Twelve impenetrable particles of unequal masses

Point particles of masses 1, 4, 6, 1, 4, 2, 6, 2, 1, 6, 4 and 6 keep that order in a hard box of length 1. H = −Σ(1/mᵢ)∂ᵢ², and ψ vanishes at every contact, so this is a billiard in a 12-simplex. Bound its ground energy E, in units of π².

Bounds are rounded outwards (lower ones down, upper ones up). Percentages come from the printed bounds.

Equal masses m are free fermions with E = 650/m, and adding mass lowers E, so 325/3 ≤ E ≤ 650.

Let s₀, …, s₁₂ be the gaps. Their product φ is positive, and its local energy Hφ/φ, whose minimum is a lower bound (Barta), is 2/(s₀s₁) + 1/(2s₁s₂) + 1/(3s₂s₃) + 2/(s₃s₄) + 1/(2s₄s₅) + 1/(s₅s₆) + 1/(3s₆s₇) + 1/(s₇s₈) + 2/(s₈s₉) + 1/(3s₉s₁₀) + 1/(2s₁₀s₁₁) + 1/(3s₁₁s₁₂). Apply AM–GM with the weights (8, 3, 2, 7, 2, 6, 2, 5, 7, 2, 4, 4)/52. The resulting monomial is least at s = (8, 11, 5, 9, 9, 8, 8, 7, 12, 9, 6, 8, 4)/104, so π²E ≥ 8×52³/(4⁴·5⁵·6⁶·7²¹·8⁴²·9²⁷·10⁵·11¹¹·12²⁷·16⁴·24⁴)^(1/52), or E ≥ 162.8.

Dropping the kinetic energy of every (k + 1)-th particle turns it into a wall that may stand anywhere. A block between walls costs e/length², and by Hölder the blocks together cost at least (Σ∛e)³. Unequal blocks are triangles and tetrahedra, certified by finite elements. Their e and all cube roots are rounded down.

k | frozen particles | blocks' masses and e | cost
1 | 1, 3, 5, 7, 9, 11 | (4) 1/4; (1) 1; (2) 1/2; (2) 1/2; (6) 1/6; (6) 1/6 | (0.629 + 1 + 0.793 + 0.793 + 0.550 + 0.550)³ ≥ 80.34
1 | 2, 4, 6, 8, 10, 12 | (1) 1; (6) 1/6; (4) 1/4; (6) 1/6; (1) 1; (4) 1/4 | (1 + 0.550 + 0.629 + 0.550 + 1 + 0.629)³ ≥ 82.76
2 | 1, 4, 7, 10 | (4, 6) 1.031; (4, 2) 1.821; (2, 1) 3.643; (4, 6) 1.031 | (1.010 + 1.221 + 1.538 + 1.010)³ ≥ 109.1
2 | 2, 5, 8, 11 | (1) 1; (6, 1) 2.475; (2, 6) 1.555; (1, 6) 2.475; (6) 1/6 | (1 + 1.352 + 1.158 + 1.352 + 0.550)³ ≥ 158.5
2 | 3, 6, 9, 12 | (1, 4) 2.812; (1, 4) 2.812; (6, 2) 1.555; (6, 4) 1.031 | (1.411 + 1.411 + 1.158 + 1.010)³ ≥ 124.2
3 | 1, 5, 9 | (4, 6, 1) 5.857; (2, 6, 2) 5.418; (6, 4, 6) 2.662 | (1.802 + 1.756 + 1.385)³ ≥ 120.7
3 | 2, 6, 10 | (1) 1; (6, 1, 4) 5.466; (6, 2, 1) 6.832; (4, 6) 1.031 | (1 + 1.761 + 1.897 + 1.010)³ ≥ 182.0
3 | 3, 7, 11 | (1, 4) 2.812; (1, 4, 2) 7.895; (2, 1, 6) 6.729; (6) 1/6 | (1.411 + 1.991 + 1.887 + 0.550)³ ≥ 199.0
3 | 4, 8, 12 | (1, 4, 6) 5.678; (4, 2, 6) 3.962; (1, 6, 4) 5.857 | (1.784 + 1.582 + 1.802)³ ≥ 138.0

Each particle moves in k of its k + 1 rows, so E ≥ 80.34 + 82.76 ≥ 163.1, E ≥ (109.1 + 158.5 + 124.2)/2 ≥ 195.9 and E ≥ (120.7 + 182.0 + 199.0 + 138.0)/3 ≥ 213.2. From above, try Πsᵃ, with a power a for each gap.

gap | adjacent Σ1/m | a | Σ(1/m)/(2a − 1) | mean s
s₀ | 1 | 7/4 | 2/5 | 4.5/53 = 0.085
s₁ | 1 + 1/4 = 5/4 | 7/4 | 1/2 | 4.5/53 = 0.085
s₂ | 1/4 + 1/6 = 5/12 | 5/4 | 5/18 | 3.5/53 = 0.066
s₃ | 1/6 + 1 = 7/6 | 7/4 | 7/15 | 4.5/53 = 0.085
s₄ | 1 + 1/4 = 5/4 | 7/4 | 1/2 | 4.5/53 = 0.085
s₅ | 1/4 + 1/2 = 3/4 | 3/2 | 3/8 | 4/53 = 0.075
s₆ | 1/2 + 1/6 = 2/3 | 3/2 | 1/3 | 4/53 = 0.075
s₇ | 1/6 + 1/2 = 2/3 | 3/2 | 1/3 | 4/53 = 0.075
s₈ | 1/2 + 1 = 3/2 | 2 | 1/2 | 5/53 = 0.094
s₉ | 1 + 1/6 = 7/6 | 7/4 | 7/15 | 4.5/53 = 0.085
s₁₀ | 1/6 + 1/4 = 5/12 | 5/4 | 5/18 | 3.5/53 = 0.066
s₁₁ | 1/4 + 1/6 = 5/12 | 5/4 | 5/18 | 3.5/53 = 0.066
s₁₂ | 1/6 | 1 | 1/6 | 3/53 = 0.057

With Σ(2a + 1) = 53 and the fourth column's sum, Dirichlet's integral gives π²E ≤ 52×51×(39/8)/4. A polynomial factor improves on it:

degree | terms | E ≤ | excess over 213.2 | time
0 | 1 | 327.5 | 54% | 9 ms
1 | 13 | 323.4 | 52% | 10 ms
2 | 91 | 297.2 | 39% | 30 ms
3 | 455 | 289.6 | 36% | 0.6 s

So 213.2 ≤ E ≤ 289.6, where the lower bound is that of k = 3. The last trial state has the mean gaps (0.084, 0.089, 0.064, 0.089, 0.090, 0.077, 0.074, 0.074, 0.097, 0.088, 0.063, 0.063, 0.048).